Handy–Bessis bounds for the potential 0.5/r − 5r inside a hard wall at r = 3 (two dimensions, ℓ = 3)

A particle in two dimensions has H = ½p² + V(r) inside a hard wall at r = 3, with V = 0.5/r − 5r and ħ = m = 1. Its angular momentum is ℓ = 3. Bound the lowest level of this sector, E₀.

Bounds, including derived ones, are rounded outwards (lower ones down, upper ones up). Widths and widening factors come from the printed numbers.

The reduced radial function u obeys −0.5u″ + Uu = Eu, with U = 4.375r⁻² + 0.5r⁻¹ − 5r, and vanishes at the origin like r^(7/2). The lowest state has no node, so μₜ = ∫rᵗ Gu dr, with G = r^(7/2), are the moments of a positive measure. For a test function Gh, (H − E)Gh = GR with
  R = −0.5h″ − 3.5r⁻¹h′ + (−5r + 0.5r⁻¹ − E)h.
At E = E₀, ∫GRu dr = −σh(3), where σ = 0.5r^(7/2) |u′| at r = 3. Taking h = rᵗ gives
  −5μₜ₊₁ − Eμₜ + 0.5μₜ₋₁ − 0.5t(t + 6)μₜ₋₂ + σ·3ᵗ = 0
With μ₀ = 1, in terms of E, μ₁ and μ₋₁,
  σ = E + 5μ₁ − 0.5μ₋₁
  μ₂ = 0.1 + 0.6E + 3μ₁ − 0.2Eμ₁ − μ₋₁
  μ₃ = −1.6 + 1.78E − 0.12E² + 9.1μ₁ − 0.6Eμ₁ + 0.04E²μ₁ − 0.9μ₋₁ + 0.2Eμ₋₁
  μ₄ = 0.01 + 5.78E − 0.356E² + 0.024E³ + 24.6μ₁ − 1.84Eμ₁ + 0.12E²μ₁ − 0.008E³μ₁ − 2.8μ₋₁ + 0.18Eμ₋₁ − 0.04E²μ₋₁

Their Hankel matrix must be positive, also when weighted by 3r⁻¹ − 1. For instance,
  μ₂ − μ₁² = 0.1 + 0.6E + 3μ₁ − 0.2Eμ₁ − μ₋₁ − μ₁² ≥ 0
  μ₁μ₃ − μ₂² = −0.01 − 0.12E − 0.36E² − 2.2μ₁ − 1.78Eμ₁ + 0.12E²μ₁ + 0.2μ₋₁ + 1.2Eμ₋₁ + 0.1μ₁² + 0.6Eμ₁² + 5.1μ₁μ₋₁ − 0.2Eμ₁μ₋₁ − μ₋₁² ≥ 0
Where that fails, some h has R > 0 and is not negative at a wall, which the integral above forbids at E₀. At E = −9.7,
  h = −r³ − 10r + 58
  h′ = −3r² − 10
  h″ = −6r
  R = 5r⁴ − 9.7r³ + 49.5r² − 373.5r + 557.6 + 64r⁻¹
R is positive for 0 < r < 3, with minimum 2.5 at r ≈ 2.52. As h > 0 too, the local energy E + R/h exceeds E, and E₀ > −9.7 (Barta).
At E = −8.472,
  h = −r⁷ + 14r⁶ − 80.73r⁵ + 251.3r⁴ − 465.46r³ + 520.92r² − 322.442r + 89.5563
  h′ = −7r⁶ + 84r⁵ − 403.65r⁴ + 1005.2r³ − 1396.38r² + 1041.84r − 322.442
  h″ = −42r⁵ + 420r⁴ − 1614.6r³ + 3015.6r² − 2792.76r + 1041.84
  R = 5r⁸ − 78.472r⁷ + 521.758r⁶ − 1887.94456r⁵ + 3911.9486r⁴ − 4202.25212r³ + 766.71424r² + 3364.659876r − 3569.8600264 + 1173.32515r⁻¹
R is positive for 0 < r < 3, with minimum 0.0010 at r ≈ 2.34. Also h > 0, so E₀ > −8.472.
At E = −7.4,
  h = −r³ + 8r² − 20.3r + 15.91
  h′ = −3r² + 16r − 20.3
  h″ = −6r + 16
  R = 5r⁴ − 47.4r³ + 160.2r² − 212.27r + 43.584 + 79.005r⁻¹
R is positive for 0 < r < 3, with minimum 0.10 at r ≈ 2.97. Here h(3) = 0.01, and h changes sign at r ≈ 1.53 and just inside the wall. Kept only where h < 0, so that hR < 0, the test function is a trial state of energy below E, so E₀ < −7.4.
At E = −8.46,
  h = r⁷ − 12.6r⁶ + 61r⁵ − 140.5r⁴ + 146.8r³ − 18.4r² − 99.22r + 55.5604
  h′ = 7r⁶ − 75.6r⁵ + 305r⁴ − 562r³ + 440.4r² − 36.8r − 99.22
  h″ = 42r⁵ − 378r⁴ + 1220r³ − 1686r² + 880.8r − 36.8
  R = −5r⁸ + 71.46r⁷ − 411.096r⁶ + 1166.76r⁵ − 1438.53r⁴ − 413.822r³ + 3223.836r² − 3108.2032r + 567.630984 + 375.0502r⁻¹
R is positive for 0 < r < 3, with minimum 9.8×10⁻⁴ at r ≈ 2.18. Here h(3) = 0.0004, and h changes sign at r ≈ 0.768 and just inside the wall, so E₀ < −8.46.
The table has the best bounds found as more moments are used, each with an exactly checked h. Diagonalization guides the search for E. The interval's width is relative to the first excitation energy in this sector, E₁ − E₀ ≈ 4.93.

moments up to | matrix size | E₀ | width | seconds
r² | 2 | ≥ −9.6 | — | 0.02
r⁴ | 3 | [−9.4, −7.7] | 0.34 | 0.03
r⁶ | 4 | [−8.58, −8.35] | 0.047 | 0.03
r⁸ | 5 | [−8.4708, −8.462] | 0.0018 | 0.04
r¹⁰ | 6 | [−8.4696, −8.4676] | 4.1×10⁻⁴ | 0.06
r¹² | 7 | [−8.46841, −8.46828] | 2.6×10⁻⁵ | 0.09
r¹⁴ | 8 | [−8.4683519, −8.4683499] | 4.1×10⁻⁷ | 0.09
r¹⁶ | 9 | [−8.46835145, −8.46835105] | 8.1×10⁻⁸ | 0.08

With moments up to r⁶: leaving out the matrix weighted by 3r⁻¹ − 1 widens the interval to [−9.3, −8.33], by a factor of 4.2.

Let E* be the lowest level for ℓ = 4. With test functions r^(9/2) h, and now μₜ = ∫rᵗ r^(9/2) u dr and σ = 0.5r^(9/2) |u′| at r = 3,
  R = −0.5h″ − 4.5r⁻¹h′ + (−5r + 0.5r⁻¹ − E)h
  −5μₜ₊₁ − Eμₜ + 0.5μₜ₋₁ − 0.5t(t + 8)μₜ₋₂ + σ·3ᵗ = 0
  σ = E + 5μ₁ − 0.5μ₋₁
  μ₂ = 0.1 + 0.6E + 3μ₁ − 0.2Eμ₁ − 1.2μ₋₁
  μ₃ = −2 + 1.78E − 0.12E² + 9.1μ₁ − 0.6Eμ₁ + 0.04E²μ₁ − 0.9μ₋₁ + 0.24Eμ₋₁
At E = −7.9,
  h = −r⁵ + 14r⁴ − 73r³ + 177.1r² − 202.7r + 94.203
  h′ = −5r⁴ + 56r³ − 219r² + 354.2r − 202.7
  h″ = −20r³ + 168r² − 438r + 354.2
  R = 5r⁶ − 77.9r⁵ + 475.1r⁴ − 1422.7r³ + 2040.09r² − 779.295r − 1128.1463 + 959.2515r⁻¹
R is positive for 0 < r < 3. Also h > 0, so E* > −7.9.
At E = −7.6,
  h = −r⁵ + 178r² − 620r + 501.1
  h′ = −5r⁴ + 356r − 620
  h″ = −20r³ + 356
  R = 5r⁶ − 7.6r⁵ − 0.5r⁴ − 857.5r³ + 4452.8r² − 7128.5r + 1718.36 + 3040.55r⁻¹
R is positive for 0 < r < 3, with minimum 0.18 at r ≈ 2.73. Here h(3) = 0.1, and h changes sign at r ≈ 1.26 and just inside the wall, so E* < −7.6.
Moments up to r¹⁶ put E* in [−7.78891160, −7.78891155], and E* − E₀ in [0.67943945, 0.67943990].